Certifying the spin gap of the dianion of octalene in the Hubbard model

The neutral parent is C₁₄H₁₂, with the SMILES C1=CC=CC2=C(C=C1)C=CC=CC=C2. Its 14 carbons, numbered in that order, have one π orbital each, and the 15 bonds are 1–2–…–8, 9–10–11–12–13–14, 1–8, 5–14 and 6–9. The Hamiltonian is H = −t Σ hᵢⱼ + U Σ nᵢ↑nᵢ↓, where hᵢⱼ = Σσ (c†ᵢσ cⱼσ + h.c.) hops along a bond. Here t = 1 and U = 2, so energies are in units of t.

For 16 π electrons in this finite lattice model, E(M) is the lowest energy with Sᶻ = M, that is, with total spin at least M. Is the ground state a singlet, and by what margin?

Bounds are rounded outwards (lower ones down, upper ones up). Gaps and ratios come from the rounded numbers.

The Hückel levels are ±2.263, ±1.802, ±1.596, ±1.516, ±1.247, ±0.445 and ±0.183, so 16 free electrons close a shell below a gap of 0.262. Atom by atom, the frontier orbitals are (0.25, 0.25, −0.30, −0.20, 0.34, 0.34, −0.20, −0.30, −0.20, −0.30, 0.25, 0.25, −0.30, −0.20) at 0.183 and (0.30, −0.30, −0.16, 0.37, 0, 0, −0.37, 0.16, 0.37, −0.16, −0.30, 0.30, 0.16, −0.37) at 0.445.

Free electrons have −17.74 at M = 0 and −17.48 at M = 1. With the interaction, matrix-product states of bond dimension 200 give E(0) ≤ −9.463 and E(1) ≤ −9.279.

The trial states suggest Δ = E(1) − E(0) ≈ 0.184, but a positive lower bound on Δ needs a lower bound on E(1) above −9.463. We minimize ⟨H⟩ over moments for which ⟨A†B⟩ is a positive semidefinite matrix, and verify the dual solution in interval arithmetic. The sector enters as ⟨A†Z⟩ = 0 for Z = Σnᵢ − 16 and, for M = 1, the total Sᶻ − 1. Moments are averaged over the four permutations of the atoms that preserve H. Rung 0 draws A and B from 1, cᵢσ, nᵢ, nᵢ↑nᵢ↓, cᵢ↑cᵢ↓ and the spins Sᵢ, and each later rung adds a family, all together with adjoints, spin-rotated images and i ↔ j.

rung | added | moments | seconds | E(0) ≥ | E(1) ≥ | Δ ≥ | Δ ≤
0 | – | 194 and 346 | 0.4 | −13.738 | −13.476 | −4.013 | 4.459
1 | nᵢ↓cᵢ↑ on the 14 atoms | 268 and 494 | 0.7 | −10.314 | −10.025 | −0.562 | 1.035
2 | Sᶻᵢcⱼ↑ + S⁻ᵢcⱼ↓ on the 15 bonds | 559 and 1089 | 3.2 | −9.898 | −9.658 | −0.195 | 0.619
3 | Sᶻᵢcₖ↑ + S⁻ᵢcₖ↓ on the 18 pairs i, k two bonds apart | 1154 and 2362 | 20 | −9.761 | −9.559 | −0.096 | 0.482
4 | c†ⱼ↓cᵢ↑cᵢ↓ on the 15 bonds | 1818 and 3722 | 46 | −9.754 | −9.543 | −0.080 | 0.475

No rung proves Δ > 0: the last leaves 0.264 between the bounds on E(1), which is 1.4 times the expected gap. The differences of each rung's two lower bounds, 0.289, 0.240, 0.202 and 0.211 from rung 1 on, are only estimates. At rung 2, a rotation-invariant mixture with only ⟨S²⟩ ≥ 2 has 559 moments and gives E(1) ≥ −9.898, a loss of 0.240.

Some uncertified moments at rung 4, beside the symmetry-averaged trial states', are:

moment | M = 0, optimum | M = 0, trial | M = 1, optimum | M = 1, trial
⟨Sᶻ₁⟩ | 0.000 | 0.000 | 0.077 | 0.080
⟨Sᶻ₃⟩ | 0.000 | 0.000 | 0.055 | 0.047
⟨Sᶻ₄⟩ | 0.000 | 0.000 | 0.094 | 0.101
⟨Sᶻ₅⟩ | 0.000 | 0.000 | 0.049 | 0.045
⟨h₁₂⟩ | 1.226 | 1.339 | 1.108 | 1.069
⟨h₁₈⟩ | 1.103 | 0.998 | 1.181 | 1.231
⟨h₃₄⟩ | 1.238 | 1.346 | 1.143 | 1.129
⟨h₄₅⟩ | 1.028 | 0.968 | 1.064 | 1.093
⟨h₅₆⟩ | 0.874 | 0.974 | 0.785 | 0.734

For other values of U the first rungs give these lower bounds on Δ.

U | E(0) ≤ | E(1) ≤ | difference | rung 1 | rung 2 | rung 3
1 | −13.379 | −13.172 | 0.207 | −0.046 | 0.065 | 0.110
4 | −2.729 | −2.559 | 0.170 | −1.500 | −0.657 | −0.499
8 | 7.988 | 8.121 | 0.133 | −2.417 | −1.094 | −0.880
16 | 25.824 | 25.907 | 0.083 | −2.894 | −1.312 | −1.020